Two bosons in a quartic double well, in one dimension

Two bosons (ħ = m = 1) move in the continuum on the whole line, in the potential v(x) = 0.02x⁴ − 0.08x². They have the Gaussian repulsion w(r) = 2 exp(−4r²). E is the lowest level, and E′ the second level.

Bounds, including those on v, orbital energies and Onsager's cost, are rounded outwards (lower ones down, upper ones up); a tiny safety margin can shift even round values. Gaps come from the printed numbers.

Cutting the line at ±6 with Neumann conditions can only lower E, and v ≥ 23.039 outside. With one or two particles out there, their repulsion dropped and the rest bounded as below, the energy is at least 0.082 + 23.039 = 23.121 or 2 × 23.039 = 46.078. So a lower bound for |x| < 6 holds on the whole line, up to 23.121.

Inside the cuts, orbitals 1 to 5 have energies of at least 0.082, 0.417, 0.968, 1.611, 2.334. Dropping w gives E ≥ 2 × 0.082 = 0.164.

Onsager: w is positive definite, so the two particles with countercharges 0.4 and 0.4 at −1 and 1 have energy ≥ 0, self-terms included. In place of their repulsion, v gains 0.4w(|x + 1|) + 0.4w(|x − 1|), at a cost of ½(2 + 0.4² + 0.4²)w(0) + 0.16w(2) ≤ 2.321. The new levels inside the cuts give E ≥ 2 × 0.392 − 2.321 = −1.537, worse than dropping w.

A preliminary trial state gives E ≤ 0.4. Bazley's inequality w ≥ P[P(w + c)⁻¹P]⁻¹P − c holds for any projection P and shift c > 0. If P keeps the orbital products with energy under the cutoff 0.4 + c, all others stay at or above 0.4, and a finite matrix gives the bound. For the orbitals (1,1) alone, ⟨w⟩ ≈ 0.393 would become 1/2.417 − 0.3 ≈ 0.114 at c = 0.3. The cutoff 0.7 keeps (1,1) and (1,2), where 1/(w + 0.3) ≈ [[2.417, 0], [0, 2.150]]. From unrounded entries and orbital energies, H becomes [[0.279, 0], [0, 0.666]], which gives 0.279. The best trial state's main configurations in the first eight orbitals have these uncertified weights.
orbitals | energy | in that matrix's lowest state | in the best trial state
(1,1) | 2 × 0.082 = 0.164 | 1.0000 | 0.8762
(2,2) | 2 × 0.417 = 0.834 | left out | 0.0830
(1,3) | 0.082 + 0.968 = 1.050 | left out | 0.0288
(3,3) | 2 × 0.968 = 1.936 | left out | 0.0053
(2,4) | 0.417 + 1.611 = 2.028 | left out | 0.0035
(4,4) | 2 × 1.611 = 3.222 | left out | 0.0010
(3,5) | 0.968 + 2.334 = 3.302 | left out | 0.0009
all others | – | under 0.0005 | 0.0013

Rayleigh–Ritz with walls at ±6 gives upper bounds, and gaps are relative to w's effect, 0.233.
c | cutoff | Neumann states | lower | upper | gap | time
0.3 | 0.7 | 2 | 0.27 | 0.56 | 124% | 20 ms
1 | 1.4 | 5 | 0.356 | 0.428 | 31% | 20 ms
3 | 3.4 | 14 | 0.389 | 0.405 | 6.9% | 20 ms
7 | 7.4 | 37 | 0.3959 | 0.3995 | 1.5% | 30 ms
15 | 15.4 | 101 | 0.39697 | 0.39740 | 0.18% | 40 ms
30 | 30.4 | 266 | 0.397055 | 0.397070 | 0.0064% | 80 ms
So 0.397055 ≤ E ≤ 0.397070. The trial state has ⟨w⟩ ≈ 0.121 and largest natural occupations 1.805, 0.174, 0.017, 0.002.

The same method encloses the other states.
state | bound without w (inside the cuts) | main orbitals and weight | lower | upper | minus E
second level | 0.499 | (1,2), 90% | 0.850802 | 0.850829 | [0.453732, 0.453774]
third level | 0.834 | (2,2), 77% | 1.124781 | 1.124823 | [0.727711, 0.727768]

Other repulsions give:
w | E | E′ − E
0.2 exp(−4r²) | [0.20260, 0.20261] | [0.34742, 0.34745]
0.5 exp(−4r²) | [0.25107, 0.25108] | [0.36664, 0.36667]
exp(−4r²) | [0.31486, 0.31488] | [0.39850, 0.39855]
3 exp(−4r²) | [0.44430, 0.44432] | [0.49334, 0.49339]